A bulk donor with spin–orbit coupling along one axis, in a Zeeman field

In effective atomic units, H = ½p² + 1.5σ_yp_z − ½σ_z − 1/r, with Pauli matrices σ. Enclose E, the lowest level with L_z = m = 0 and even parity under z → −z combined with σ_z, in the 3D continuum.

Bounds, including intermediate ones, are rounded outwards (lower ones down, upper ones up). Gaps and percentages come from the printed numbers.

Without the attraction, H₀ has the lowest band ½p² − √((1.5p_z)² + 0.5²). At its minimum the spin makes an angle with the field whose cosine is 2/9, and the energy is E₀ = −1.5²/2 − 0.5²/4.5 = −85/72.

Absorbing the coupling into a matrix gauge field costs at most 2.25/2, so the diamagnetic inequality gives E ≥ −0.5 − 1.125 − 0.5 = −2.125. Giving 0.2p² to the attraction puts its lowest level in this sector, n = 1, at −0.5/0.4. Then the band of H₀ − 0.2p² starts at −1.5²/1.2 − 0.6·0.5²/4.5 = −229/120. Together, E ≥ −3.1584. From above, the trial function e^(−λr) with nℓ, spin = 1s, ↑ has ⟨H⟩ = 0.5λ² − λ − 0.5, and λ = 1 gives E ≤ −1.

To prove E ≥ ε, show that H − ε has no negative eigenvalue. For a share t of the kinetic energy, write H − ε = [t(p² + λ²)/2 − 1/r] + W. The bracket is diagonal in the Sturmians, which are Coulomb functions with the common exponent λ and ⟨1/r⟩ = 1. Its entries are tλn − 1, with n = radial nodes + ℓ + 1, so only the first few are negative. If W ≥ 0, then W ≥ WP(PWP)⁻¹PW for any projector P (Aronszajn), and with P on a few Sturmians that leaves a finite matrix. For one function φ, with w = ⟨s, Wφ⟩ on each Sturmian s, the determinant changes sign, so that one negative eigenvalue is lifted, if ⟨φ, Wφ⟩ + Σw²/(tλn − 1) < 0. Sturmians left out of a table have w = 0.

Take t = 0.3, λ = 2.2 and ε = −2.38. Then the band of H₀ − 0.15p² starts at −1.5²/1.4 − 0.7·0.5²/4.5 ≥ −1.64604. That is at least ε + tλ²/2 = −1.654, so W ≥ 0. For the single Sturmian φ with nℓ, spin = 1s, ↑,
  Wφ = [1.54/r − 0.04 + 1.5σ_yp_z − ½σ_z]φ.
The table has each operator's element between s and φ at λ = 1. By scaling, w is their sum with the weights −0.04/2.2 ≈ −0.018182, 1.5 and −0.5/2.2 ≈ −0.22727, plus 1.54 for s = φ.
s (nℓ, spin) | overlap | σ_yp_z | σ_z | w | tλn − 1 | w²/(tλn − 1)
1s, ↑ | 1 | 0 | 1 | 1.295 | −0.34 | −4.932
2s, ↑ | −√2/2 | 0 | −√2/2 | 0.1736 | 0.32 | 0.09418
2p, ↓ | 0 | −√2/2 | 0 | −1.061 | 0.32 | 3.518
The last column and ⟨φ, Wφ⟩ = 1.295 add up to −0.025 < 0. That lifts the bracket's only negative entry, so E ≥ −2.38.

Now P takes all Sturmians with n ≤ N. The upper bound is Rayleigh–Ritz's in the same shells, with its own λ, and both are checked in interval arithmetic.
N | functions | λ | t | lower | upper | gap/binding | seconds, given λ
1 | 1 | 2.2 | 0.3 | −2.38 | −1.00 | 2.5 | 0.009
2 | 3 | 2 | 0.24 | −2.01 | −1.43 | 1.0 | 0.009
3 | 6 | 1.9 | 0.22 | −1.89 | −1.62 | 0.48 | 0.009
5 | 15 | 1.9 | 0.184 | −1.760 | −1.722 | 0.068 | 0.01
7 | 28 | 1.9 | 0.179 | −1.7415 | −1.7372 | 0.0077 | 0.01
10 | 55 | 1.9 | 0.179 | −1.739363 | −1.739242 | 2.2e-4 | 0.02
14 | 105 | 1.9 | 0.179 | −1.73931109 | −1.73931005 | 1.9e-6 | 0.03
20 | 210 | 1.9 | 0.17 | −1.73931066449 | −1.73931066373 | 1.4e-9 | 0.05
The binding energy obeys 0.55875510817 ≤ E₀ − E ≤ 0.55875510894, and relative gaps use its lower end. The earlier lower bounds fall short of the best upper one by 69% (diamagnetic inequality), 254% (shared kinetic energy) and 115% (one-function projection).

Perturbation theory from −1/2 adds −0.5 at first order, and −1.125 (ℓ = 1) at second order. Its total, −2.125, is below the best lower bound by 69% of the binding energy.

Keeping only the lowest angular momenta, at N = 10 and the same λ, with t searched afresh:
max ℓ | its weight in ψ at N = 20 (uncertified) | lower | upper
0 | 0.4599 | −2.45 | −0.99
1 | 0.2584 | −2.00 | −1.45
2 | 0.1903 | −1.88 | −1.63
3 | 0.0530 | −1.782 | −1.704
4 | 0.0275 | −1.758 | −1.727

The best Ritz function's moments (uncertified), with the first trial's in brackets, are ⟨1/r⟩ ≈ 1.14 (1.00), ⟨r⟩ ≈ 1.33 (1.50), ⟨σ_yp_z⟩ ≈ −1.32 (0) and ⟨σ_z⟩ ≈ 0.362 (1.00).

Varying the Zeeman field:
Zeeman field | E₀ | binding at least | at most
0 | −1.125 | 0.49999 | 0.50001
0.25 | −41/36 | 0.52648 | 0.52649
0.5 | −85/72 | 0.55875 | 0.55876
1 | −97/72 | 0.63577 | 0.63578
2 | −145/72 | 0.72630 | 0.72636

The sector's lowest level of H + gσ_z is concave in g, and its slope is the mean ⟨σ_z⟩. So the chords between lower bounds at ±g and E ≤ −1.73931066373 enclose that mean.
g | lower at g | lower at −g | mean ≥ | ≤
0.1 | −1.70572184856 | −1.77816691924 | 0.335 | 0.389
0.01 | −1.73571310901 | −1.74296093441 | 0.3597 | 0.3651
0.002 | −1.73858693304 | −1.74003650454 | 0.3618 | 0.3630